Weighted clusters for the mixed-spin (1, 1/2) XY model on a modulated body-centred cubic lattice, J = (−1, 0.4, −0.8, −0.5), Δ = 0

Spins 1 (A sites) and 1/2 (B sites) sit on an infinite body-centred cubic lattice with a periodic pattern of couplings. Its 3D cell has four sites (A1, A2, B1, B2), and B1(−1,−1,−1) is B1 shifted by (−1,−1,−1) cells. Each cell's 16 bonds form four symmetry classes:
class 1, J₁ = −1: A1–B1, A1–B1(−1,−1,−1), A2–B2, A2–B2(0,1,0) (making chains)
class 2, J₂ = 0.4: B1–B2, B1–B2(0,1,0), B1–B2(0,0,−1), B1–B2(1,1,0) (making a connected net)
class 3, J₃ = −0.8: A1–B1(−1,0,0), A1–B1(−1,−1,0), A2–B2(−1,0,0), A2–B2(0,1,1) (making chains)
class 4, J₄ = −0.5: A1–A2, A1–A2(0,0,−1), A1–A2(0,−1,−1), A1–A2(−1,−1,−1) (making a connected net)
H = Σ J (SˣᵢSˣⱼ + SʸᵢSʸⱼ + Δ SᶻᵢSᶻⱼ) counts each bond once, with Δ = 0 and ħ = 1. Bound the ground-state energy per site, e.

Bounds are rounded outwards (lower ones down, upper ones up), and the levels in the term-by-term sum down. Unless stated otherwise, gaps and percentages come from the printed numbers.

Let t₁, t₂, t₃, t₄ be the means of ⟨SˣSˣ + SʸSʸ⟩ over each class and z₁, z₂, z₃, z₄ those of ⟨SᶻSᶻ⟩ over each class. Then e = −t₁ + 0.4 t₂ − 0.8 t₃ − 0.5 t₄. One bond splits by its total Sᶻ, with levels ±√0.5, 0 in class 1; −0.2, 0.2, 0 in class 2; ±√0.32, 0 in class 3; ±√0.5, 0, 0.5, −0.5, 0 in class 4. Term by term, e ≥ −2 × 0.7072 − 0.2 − 0.5657 = −2.1801.

Any state bounds e from above. These repeat a unit along the given cell vectors, perhaps with commuting or disjoint gates on top, so that interval arithmetic can evaluate them on the infinite lattice.
optimized unit | repeated by | e ≤
four unentangled spins | (1,0,0) (0,1,0) (0,0,1) | −1.3 + 10⁻⁶
four spins with 16 commuting gates exp(−iθSᶻSᶻ), one a bond, in local axes | (1,0,0) (0,1,0) (0,0,1) | −1.3455
one 12-site cluster | (1,2,1) (1,1,−1) (1,0,0) | −1.3245
one 12-site cluster joined by four 3-site gates | (1,2,1) (1,1,−1) (1,0,0) | −1.3363

For Anderson's cluster bound, spread one cell's total couplings, −4 for t₁, 1.6 for t₂, −3.2 for t₃, −2 for t₄, 0 for z₁, 0 for z₂, 0 for z₃ and 0 for z₄, over the matching terms in a cluster, to make an operator W. Averaged over its symmetry copies, ⟨W⟩ = 4e in the ground state, so e ≥ λ/4 for its lowest eigenvalue λ. The weights can be tuned, and other terms added with weights that cancel over equivalent places, since neither changes that average. These are five of 38 clusters tried with tuned weights, each the best trade-off of bound and simplicity in its size range, except IV, picked as a weaker contrast:
I, a class-4 bond with four of its 14 neighbours: A1, A2, B1, B2(−1,0,0), B2, B2(0,1,0)
II, a class-4 bond with six of its 14 neighbours: A1, A2, B1, B1(−1,−1,−1), B2, B2(0,1,0), B1(−1,0,0), B1(−1,−1,0)
III, a class-4 bond with eight of its 14 neighbours: A1, A2, B2(−1,0,0), A2(−1,−1,−1), B1, B1(−1,0,0), B1(−1,−1,0), B2, B2(0,1,0), B1(−1,−1,−1)
IV, a square with six of its 22 neighbours: A1, A2(0,0,−1), A1(0,1,0), B1(−1,0,0), B2(0,0,−1), B2(0,1,−1), B1, B1(0,1,0), B1(−1,0,−1), B1(−1,−1,−1)
V, A1 with six of its eight neighbours and six further sites: A1, A2, A2(−1,−1,−1), B2(−1,0,0), B1, B1(−1,−1,−1), B2(0,0,−1), B1(−1,0,0), B1(−1,−1,0), B2, B2(0,1,0), B2(−1,0,−1), B2(−1,−1,−1)

The table has certified lower bounds on e, with the number of free weights in brackets. The gap is from a row's best bound to the best trial state's energy, relative to that energy's magnitude, 1.3455.
cluster | sites | bonds by class | equal weights | tuned weights | added one- and two-site terms | added three-site terms | gap | seconds
I | 6 | 3+2+1+1 | −1.5607 | −1.5283 (2) | −1.5226 (3) | none free | 13% | 0.3
II | 8 | 4+4+2+1 | −1.4929 | −1.4840 (6) | −1.4683 (15) | −1.4682 (23) | 9.1% | 0.9
III | 10 | 4+6+4+2 | −1.4600 | −1.4443 (14) | −1.4349 (35) | −1.4349 (89) | 6.6% | 17
IV | 10 | 6+4+2+2 | −1.4671 | −1.4665 (2) | −1.4644 (5) | −1.4644 (7) | 8.8% | 1
V | 13 | 6+12+4+2 | −1.4758 | −1.4348 (10) | −1.4222 (27) | not run | 5.7% | 17
On V, tuned weights close 31% of the gap from −1.4758 and added one- and two-site terms 9.7%.

Number the sites of V from 1 to 13. Each row's terms share its weight evenly.
for | terms | equal weight | mean in a ground state of that W | tuned weight
t₁ | 1–5, 1–6 | −4/3 | 0.536 | −1.5
t₁ | 2–10, 2–11, 3–12, 3–13 | −8/3 | 0.584 | −2.5
t₂ | 4–8, 4–9 | 4/15 | 0.236 | 0.4
t₂ | 5–7, 6–7 | 4/15 | −0.298 | −0.1
t₂ | 5–10, 5–11, 6–12, 6–13 | 8/15 | 0.233 | 0.3
t₂ | 8–11, 8–12, 9–10, 9–13 | 8/15 | 0.238 | 1
t₃ | 1–8, 1–9 | −1.6 | 0.557 | −1.4
t₃ | 2–4, 3–4 | −1.6 | 0.554 | −1.8
t₄ | 1–2, 1–3 | −2 | 1.044 | −2
z₁ | 1–5, 1–6 | 0 | −0.052 | 0.7
z₁ | 2–10, 2–11, 3–12, 3–13 | 0 | −0.096 | −0.7
z₂ | 4–8, 4–9 | 0 | −0.002 | 0.1
z₂ | 5–7, 6–7 | 0 | −0.053 | −0.3
z₂ | 5–10, 5–11, 6–12, 6–13 | 0 | −0.0002 | −0.3
z₂ | 8–11, 8–12, 9–10, 9–13 | 0 | −0.003 | 0.5
z₃ | 1–8, 1–9 | 0 | −0.066 | 0.6
z₃ | 2–4, 3–4 | 0 | −0.077 | −0.6
z₄ | 1–2, 1–3 | 0 | −0.105 | 0
Equal weights let t₂ be −0.298 on 5–7 but 0.238 on the equivalent 8–11. Tuning gives these two terms the weights −0.050 and 0.25, and both means become 0.234 in a mixture of the tuned W's lowest states. For total Sᶻ = 0, 1, 2, 3, 4, W's lowest levels are −5.7395, −5.7339, −5.6493, −5.4545, −5.1098, and no other sector goes below the least of them. With these rounded weights, interval Cholesky factorization proves W ≥ −5.7396, so e ≥ −1.4349. The table's −1.4348 comes from a separate certificate, with the weights tuned to seven decimals.

That optimum still tells apart operators that the lattice makes equivalent. Added terms equalize the sets (a), (b) and (c) in turn, each the best of up to four tried, using four of the 17 further free weights.
set | added terms | mean just before its turn | weight
(a) | SˣSˣ + SʸSʸ on 1–7 | 0.458 | −0.4
(a) | SˣSˣ + SʸSʸ on 2–5, 3–6 | 0.500 | 0.4
(b) | SˣSˣ + SʸSʸ on 1–10, 1–11, 1–12, 1–13 | 0.473 | −1.19
(b) | SˣSˣ + SʸSʸ on 2–8, 2–9, 3–8, 3–9 | 0.492 | 1.19
(c) | SˣSˣ + SʸSʸ on 4–10, 4–11, 4–12, 4–13 | 0.264 | −0.94
(c) | SˣSˣ + SʸSʸ on 5–8, 5–9, 6–8, 6–9 | 0.282 | 0.96
(c) | SˣSˣ + SʸSʸ on 7–10, 7–11, 7–12, 7–13 | 0.280 | −0.02
The 18 earlier weights are now −3.27, −0.73, −1.55, 0.71, 0.65, 1.79, −3.32, 0.12, −2, 0.05, −0.05, −1.81, 0.46, 0.33, 1.02, −0.88, 0.88, 0. With this rounding, W ≥ −5.7125, so e ≥ −1.4282, a gain of 0.0067. With unrounded weights, the three steps bring 42%, 23% and 35% of the gain. The table's −1.4222 comes from a separate certificate, with all 27 free weights tuned to seven decimals.

The best lower bound is the table's entry for V with added one- and two-site terms, whose certificate isn't printed. So −1.4222 ≤ e ≤ −1.3455, which is 0.0455 to 0.1222 below the unentangled state's −1.3.
uncertified mean | optimum of cluster V | best trial state | difference × coefficient in e
t₁ | 0.5596 | 0.5252 | 0.0344
t₂ | 0.2388 | 0.2297 | −0.0036
t₃ | 0.5472 | 0.5140 | 0.0266
t₄ | 1.0407 | 1.0022 | 0.0193
z₁ | −0.0706 | −0.0426 | 0.0000
z₂ | −0.0026 | 0.0078 | 0.0000
z₃ | −0.0593 | −0.0328 | 0.0000
z₄ | −0.0815 | −0.0342 | 0.0000
The last column adds up to 0.0767, which is cluster V's gap.

Retuning cluster III, without added terms, at other values of Δ gives these bounds, beside some of its uncertified means:
Δ | e ≥ | z₁ | z₂ | z₃ | z₄
−0.6 | −1.5703 | −0.10 | 0.01 | −0.09 | −0.12
−0.4 | −1.5246 | −0.09 | 0.01 | −0.08 | −0.11
−0.2 | −1.4827 | −0.09 | 0.01 | −0.08 | −0.10
0.2 | −1.4091 | −0.07 | 0.0004 | −0.07 | −0.09
0.4 | −1.3770 | −0.06 | −0.003 | −0.06 | −0.08
0.8 | −1.3222 | −0.05 | −0.01 | −0.05 | −0.08
Used as a trial state at another Δ, the original ground state has energy e + (−z₁ + 0.4 z₂ − 0.8 z₃ − 0.5 z₄)(Δ), which can't be below that row's bound. Since e ≤ −1.3455, Δ = 0.8 gives −z₁ + 0.4 z₂ − 0.8 z₃ − 0.5 z₄ ≥ (−1.3222 + 1.3455)/0.8 ≥ 0.029 and Δ = −0.6 gives −z₁ + 0.4 z₂ − 0.8 z₃ − 0.5 z₄ ≤ (−1.5703 + 1.3455)/(−0.6) ≤ 0.375.